Inner projections for two charged anyons with statistics parameter 2/5 in a trap

Two anyons in a plane gain the phase exp(iπα), α = 2/5, on exchange, and their wavefunction vanishes at contact. They have H = ½(p₁² + p₂² + r₁² + r₂²) + V in oscillator units, with V = 8/r at distance r. E is the lowest level with relative angular momentum α and an unexcited centre of mass.

Bounds are rounded outwards (lower ones down, upper ones up). Gaps come from the printed numbers.

Write the state as f(r) times the free r^(2/5) exp(−r²/4). On f, H = 12/5 + K + V, and means ⟨…⟩ have the weight r^(9/5) exp(−r²/2). Here Krᵏ = k rᵏ − k(k + 4/5) rᵏ⁻², so Kr = −(9/5)/r + r and Kr² = −28/5 + 2r². Its levels are 0, 2, 4, 6, … ⟨Krᵏ⟩ = 0 and ⟨r⟩ = μ = √2 Γ(19/10)/Γ(7/5) ≈ 1.532963 give ⟨r⁻¹⟩ = (5/9)μ, ⟨r²⟩ = 14/5, ⟨r³⟩ = (19/5)μ, ⟨r⁴⟩ = 336/25 and ⟨r⁵⟩ = (551/25)μ.

Schwarz's inequality gives V ≥ |g⟩⟨g|/⟨g²/V⟩ for any g. Choosing g = (K − ε)f makes this weaker repulsion solvable: it lifts as many of K's levels above ε as the quadratic form G = ⟨fg⟩ + ⟨g²/V⟩ has negative directions. Try f = 1 + (40/9)r, with Kf = −8/r + (40/9)r and 1/V = r/8:
⟨f²⟩ = ⟨1 + (80/9)r + (1600/81)r²⟩ = 1 + (80/9)μ + 4480/81 = 4561/81 + (80/9)μ
⟨f Kf⟩ = ⟨−8/r − 320/9 + (40/9)r + (1600/81)r²⟩ = −(40/9)μ − 320/9 + (40/9)μ + 4480/81 = 1600/81
⟨rf²⟩ = ⟨r + (80/9)r² + (1600/81)r³⟩ = μ + 224/9 + (6080/81)μ = 224/9 + (6161/81)μ
⟨rf Kf⟩ = ⟨−8 − (320/9)r + (40/9)r² + (1600/81)r³⟩ = −8 − (320/9)μ + 112/9 + (6080/81)μ = 40/9 + (3200/81)μ
⟨r(Kf)²⟩ = ⟨64/r − (640/9)r + (1600/81)r³⟩ = (320/9)μ − (640/9)μ + (6080/81)μ = (3200/81)μ.
So G ≈ 27.323 − 86.186ε + 17.686ε², negative from 0.341 to 4.532. K's next level is 2, so this proves only E − 12/5 ≥ 2. This f has the exact cusp, so (K + V)f = 320/9 + (40/9)r, with mean 4.86056 and variance 2.17. Temple's bound would need a mean below the free level 2.

At ε = 3.99, two levels must be lifted:
f = 1 + 0.2r − 0.27r²
g = −0.36/r − 2.478 − 0.598r + 0.5373r²
⟨fg⟩ ≈ −1.724
⟨g²/V⟩ ≈ 0.8589;
f = 1 + 0.095r − 1.7r²
g = −0.171/r + 5.53 − 0.28405r + 3.383r²
⟨fg⟩ ≈ ⟨−0.171/r + 5.5138 + 0.532r − 6.045r² + 0.80427r³ − 5.7511r⁴⟩ ≈ −83.35
⟨g²/V⟩ ≈ ⟨0.0036551/r − 0.23641 + 3.8348r − 0.53732r² + 4.6871r³ − 0.24024r⁴ + 1.4306r⁵⟩ ≈ 76.55.
G ≈ [[−0.8651, −0.0154], [−0.0154, −6.80]] is negative definite, so E − 12/5 ≥ 3.99. Bazley's projection on 1, 2, 4, 8 and 16 of K's eigenfunctions gives 2.000, 4.000, 4.246045, 4.246058 and 4.246073.

Building f from the first n of 1, r, r², …, with Rayleigh–Ritz in the same, encloses E − 12/5. Gaps are relative to V's shift of this level, about 4.25.
n | lower | upper | gap | time
2 | 3.99 | 4.59 | 14% | 9 ms
3 | 3.99 | 4.28 | 6.8% | 10 ms
4 | 4.24560 | 4.24654 | 0.022% | 10 ms
6 | 4.2461165783 | 4.2461165796 | 3.1×10⁻⁸% | 20 ms
So 6.6461165783 ≤ E ≤ 6.6461165796.